The 5pπ level of LiHe⁴⁺ at R = 2 bohr

An electron in ℝ³ has H = −½Δ − 3/r_A − 2/r_B in atomic units, with A and B fixed 2 apart. In ξ = (r_A+r_B)/2 and η = (r_B−r_A)/2, 5pπ has axial angular momentum m = 1, 3 nodes in ξ and no node in η. We enclose the 5pπ eigenvalue E.

Bounds are rounded outwards (lower ones down, upper ones up). Gaps and percentages come from the printed numbers, unless stated otherwise.

At R = 0 the level is the 5p state of charge 5, at −1/2. At large R, 5pπ becomes A's n = 5 parabolic state with n₁ = 3, n₂ = 0, at −9/50.

With E = −(1/2)p², 2r_Ar_B(H−E) splits into
X = −∂(ξ²−1)∂ + 1/(ξ²−1) + p²(ξ²−1) − 10ξ on ξ > 1 and Y = −∂(1−η²)∂ + 1/(1−η²) + p²(1−η²) − 2η on |η| < 1.
Let α be X's fourth eigenvalue, and β Y's lowest. Both grow with p, and they cancel at the p of 5pπ. So any p and λ with α ≥ λ ≥ −β prove E ≥ −(1/2)p², and the reverse inequalities prove the reverse.

For a lower bound take p = 1.05 and λ = 0, and put ν = 10/2p = 100/21 and x = 2.1(ξ−1). Expand in Laguerre functions, f = √x e^(−x/2) Σ cₖLₖ⁽¹⁾(x), whose squared norms go as the binomials C(k+1,1). X is the diagonal 4.2(k+1) − ν(ν−1) − 10, plus D†D with D = x d/dx + x/2 − 79/21, minus 1.05/(x+4.2). D†D is a sum of squares that link neighbouring k. The last term is −1/4 plus more squares, since f²x/(x+4.2) is the minimum of (f−d)² + xd²/4.2 over a second series d with coefficients dₖ. Dropping the squares that reach k ≥ 6 can only lower X. It leaves a diagonal tail ≥ 1.23 and this form, exact in the proof and rounded here:
−23.96c₀² − 39.53c₁² − 46.69c₂² − 45.46c₃² − 35.82c₄² − 17.78c₅² + (3.262c₀ + 2c₁)² + 2(2.262c₁ + 3c₂)² + 3(1.262c₂ + 4c₃)² + 4(0.2619c₃ + 5c₄)² + 5(−0.7381c₄ + 6c₅)² + 0.25(c₀ − d₀)² + 0.5(c₁ − d₁)² + 0.75(c₂ − d₂)² + (c₃ − d₃)² + 1.25(c₄ − d₄)² + 1.5(c₅ − d₅)² + 0.1190(d₀ − d₁)² + 0.3571(d₁ − d₂)² + 0.7143(d₂ − d₃)² + 1.190(d₃ − d₄)² + 1.786(d₄ − d₅)².
Gaussian elimination, here and below on the exact form, gives the pivots 0.369 (d₀), −13.2 (c₀), 0.938 (d₁), −21.9 (c₁), 1.69 (d₂), −15.2 (c₂), 2.61 (d₃), 18.2 (c₃), 3.66 (d₄), 66.3 (c₄), 2.41 (d₅), 155 (c₅). Each negative one counts an eigenvalue under λ, and with 3 negative pivots, α ≥ 0.

On series Σ (2l+1)uₗPₗ⁽¹⁾(η) of associated Legendre functions, Y has the form Σ C(l+1,2)[(2l+1)(l²+l−2)uₗ² + 2(l+2)(uₗ−uₗ₊₁)² + 1.1025(l+2)(l+3)(uₗ−uₗ₊₂)²/(2l+3)]. Dropping the squares that reach l ≥ 5 leaves a tail ≥ 28 and this symmetric 4×4 band matrix:
l | diagonal | to l+1 | to l+2 | pivot
1 | 8.646 | −6 | −2.646 | 8.65
2 | 99.45 | −24 | −9.45 | 95.3
3 | 506.6 | −60 | – | 499
4 | 1689 | – | – | 1681
With no negative pivot, β ≥ 0 and E ≥ −(1/2)(1.05)² ≥ −0.56.

For an upper bound keep every square, but set the coefficients with k ≥ 6 or l ≥ 5 to zero, which can only raise α and β. At p = 0.915, λ = −2.5 and ν = 1000/183, X + 2.5 gives
−28.49c₀² − 49.65c₁² − 63.50c₂² − 70.02c₃² − 69.23c₄² − 61.12c₅² + (3.964c₀ + 2c₁)² + 2(2.964c₁ + 3c₂)² + 3(1.964c₂ + 4c₃)² + 4(0.9645c₃ + 5c₄)² + 5(−0.03552c₄ + 6c₅)² + 6(−1.036c₅)² + 0.25(c₀ − d₀)² + 0.5(c₁ − d₁)² + 0.75(c₂ − d₂)² + (c₃ − d₃)² + 1.25(c₄ − d₄)² + 1.5(c₅ − d₅)² + 0.1366(d₀ − d₁)² + 0.4098(d₁ − d₂)² + 0.8197(d₂ − d₃)² + 1.366(d₃ − d₄)² + 2.049(d₄ − d₅)² + 2.869d₅²,
with pivots 0.387 (d₀), −12.7 (c₀), 0.999 (d₁), −22.9 (c₁), 1.81 (d₂), −19.8 (c₂), 2.82 (d₃), 9.91 (c₃), 3.95 (d₄), −5.54 (c₄), 5.36 (d₅), 127 (c₅), so α < −2.5. Y − 2.5 gives Σ C(l+1,2)[(2l+1)(l²+l−4.5)uₗ² + 2(l+2)(uₗ−uₗ₊₁)² + 0.837225(l+2)(l+3)(uₗ−uₗ₊₂)²/(2l+3)], which is about −3.7 at (u₁, u₂, u₃, u₄) = (8, 1, 0, 0). So β < 2.5 and E < −0.41.

Keeping N Laguerre and L Legendre terms, and tuning p, gives these bounds on E. The spreads are the distances between the two bounds on α, and on β, at the true p.
N | L | α spread | β spread | lower | upper | gap/(−E) | time
0 | 0 | – | – | −0.860 | none | – | 7 ms
5 | 2 | 7 | 0.8 | −0.573 | −0.422 | 36% | 9 ms
6 | 4 | 6 | 0.0007 | −0.496 | −0.422 | 18% | 8 ms
8 | 4 | 1×10⁻⁶ | 0.0007 | −0.422438 | −0.422423 | 0.0036% | 9 ms
8 | 6 | 1×10⁻⁶ | 7×10⁻⁸ | −0.422423177 | −0.422423155 | 5.2×10⁻⁶% | 7 ms
The first row, with no squares, solves 16p + 5/p − 25/p² = 10.25. With long cuts but one whole group of squares omitted, the bound is −0.755 without D†D (79% too low), −0.461 without 2(1−η) (9.1% too low), −0.437 without p²(1−η²) (3.5% too low) and −0.4245 without the differences of the dₖ (0.49% too low).

Uncertified, the eigenfunctions of X and Y for 5pπ have ⟨ξ⟩ = 3.742, ⟨ξ²⟩ = 24.64, ⟨η⟩ = 0.206 and ⟨η²⟩ = 0.229. So ⟨1/r_A⟩ = (3.742 + 0.206)/(24.64 − 0.229) = 0.162, ⟨1/r_B⟩ = (3.742 − 0.206)/(24.64 − 0.229) = 0.145. Their unrounded values give ⟨−½Δ⟩ = 0.352 and, by the virial theorem, dE/dR = 0.035.

Stretching LiHe⁴⁺ in 5pπ, cuts that reach a gap of 0.01% before rounding give:
R | p | N | L | E
1 | 0.48 | 12 | 4 | [−0.46276, −0.46275]
2 | 0.92 | 8 | 4 | [−0.42244, −0.42242]
3 | 1.3 | 7 | 5 | [−0.39191, −0.39189]
5 | 2.1 | 6 | 6 | [−0.34996, −0.34995]
8 | 3.2 | 6 | 7 | [−0.31244, −0.31243]
15 | 5.5 | 6 | 9 | [−0.26913, −0.26911]